Which solvable potential comes closest to a charge with two screening lengths?

In the continuum in three dimensions, H = −½∇² + V(r) in atomic units, with V(r) = −(30e^(−r) + 10e^(−10r))/r. With n radial nodes, bound the levels (n = 0, ℓ = 3), (n = 1, ℓ = 2), (n = 2, ℓ = 1) and (n = 3, ℓ = 0) by pointwise comparison with solvable potentials. Errors, in brackets, are relative to the binding energy.

Bounds are rounded outwards (lower ones down, upper ones up). Errors and the gap come from the printed numbers.

Let U be V plus the centrifugal term. If U − W ≥ c everywhere, min–max puts each level above c plus W's level, and U − W ≤ c puts it below. Each c is proved in interval arithmetic, for rounded parameters. Only some of the forms tried are listed. On each side the last is the best, leaving aside any that barely improves on a simpler one. Errors are measured from the middle of the node count's interval.

For n = 0, ℓ = 3, U = −(30e^(−r) + 10e^(−10r))/r + 6/r², and a validated node count gives −6.0612 < E < −6.0611.
- The Eckart form, W = ½[s(s − 1)α²/sinh²(αr) − bα coth(αr)], has the level ½[−b²/(2n + 2s)² − α²(n + s)²] if b > 2α(n + s)². With α = 0.94, s = 3.78 and b = 53.2: W = 4.64261112/sinh²(0.94r) − 25.004 coth(0.94r) and U − W ≥ 24.9793, tightest at r ≈ 0.64. Adding ½[−(53.2/7.56)² − 3.5532²] ≈ −31.0726 gives E ≥ −6.094 (0.54%).
- The Coulomb form, W = ½[s(s − 1)/r² − b/r], has the level ½[−b²/(2n + 2s)²]. With s = 4 and b = 53.1: W = 6/r² − 26.55/r and U − W ≤ 16.769, tightest at r ≈ 0.60. Adding ½[−(53.1/8)²] ≈ −22.028 gives E ≤ −5.25 (13%).
- Eckart, with α = 0.98, s = 4 and b = 59.4: W = 5.7624/sinh²(0.98r) − 29.106 coth(0.98r) and U − W ≤ 29.401, tightest at r ≈ 0.55 and 3.3. Adding ½[−(59.4/8)² − 3.92²] ≈ −35.249 gives E ≤ −5.84 (3.6%).
- From above, the search found no gain from moving s away from 4 in the Coulomb form.
The gap is 4.2%. This is how far the two best curves lie from U:
r | 0.28 | 0.44 | 0.66 | 0.94 | 1.3
probability inside r | 2% | 15% | 51% | 85% | 98%
Eckart, below | 0.095 | 0.041 | 0.0001 | 0.035 | 0.107
Eckart, above | 1.937 | 0.108 | 0.038 | 0.169 | 0.215

For n = 1, ℓ = 2, U = −(30e^(−r) + 10e^(−10r))/r + 3/r², and a validated node count gives −7.709 < E < −7.708.
- Eckart, with α = 0.96, s = 2.73 and b = 54.7: W = 2.17631232/sinh²(0.96r) − 26.256 coth(0.96r) and U − W ≥ 25.449, tightest at r ≈ 0.77. Adding ½[−(54.7/7.46)² − 3.5808²] ≈ −33.293 gives E ≥ −7.85 (1.8%).
- Coulomb, with s = 3 and b = 52.8: W = 3/r² − 26.4/r and U − W ≤ 16.52, tightest at r ≈ 0.61. Adding ½[−(52.8/8)²] ≈ −21.780 gives E ≤ −5.26 (32%).
- Eckart, with α = 0.95, s = 3 and b = 59.7: W = 2.7075/sinh²(0.95r) − 28.3575 coth(0.95r) and U − W ≤ 28.462, tightest at r ≈ 0.49 and 4.7. Adding ½[−(59.7/8)² − 3.8²] ≈ −35.064 gives E ≤ −6.60 (14%).

For n = 2, ℓ = 1, U = −(30e^(−r) + 10e^(−10r))/r + 1/r², and a validated node count gives −9.274 < E < −9.273.
- Eckart, with α = 1.2, s = 1.82 and b = 63.4: W = 1.074528/sinh²(1.2r) − 38.04 coth(1.2r) and U − W ≥ 34.952, tightest at r ≈ 0.79. Adding ½[−(63.4/7.64)² − 4.584²] ≈ −44.938 gives E ≥ −9.99 (7.7%).
- Coulomb, with s = 2 and b = 52.8: W = 1/r² − 26.4/r and U − W ≤ 16.52, tightest at r ≈ 0.61. Adding ½[−(52.8/8)²] ≈ −21.780 gives E ≤ −5.26 (43%).
- Eckart, with α = 0.92, s = 2 and b = 59.5: W = 0.8464/sinh²(0.92r) − 27.37 coth(0.92r) and U − W ≤ 27.388, tightest at r ≈ 0.49 and 6.5. Adding ½[−(59.5/8)² − 3.68²] ≈ −34.429 gives E ≤ −7.04 (24%).

For n = 3, ℓ = 0, U = −(30e^(−r) + 10e^(−10r))/r, and a validated node count gives −10.20 < E < −10.19.
- Eckart, with α = 1.5, s = 0.94 and b = 74.4: W = −0.06345/sinh²(1.5r) − 55.8 coth(1.5r) and U − W ≥ 50.07, tightest at r ≈ 0.75. Adding ½[−(74.4/7.88)² − 5.91²] ≈ −62.04 gives E ≥ −12.0 (18%).
- Coulomb, with s = 1 and b = 53: W = −26.5/r and U − W ≤ 16.69, tightest at r ≈ 0.60. Adding ½[−(53/8)²] ≈ −21.95 gives E ≤ −5.2 (49%).
- Eckart, with α = 0.92, s = 1 and b = 59.9: W = −27.554 coth(0.92r) and U − W ≤ 27.57, tightest at r ≈ 0.46 and ∞. Adding ½[−(59.9/8)² − 3.68²] ≈ −34.80 gives E ≤ −7.2 (29%).

By these comparisons, the step from (n = 3, ℓ = 0) up to (n = 2, ℓ = 1) is between −2.8 and 5.0, which leaves their order open.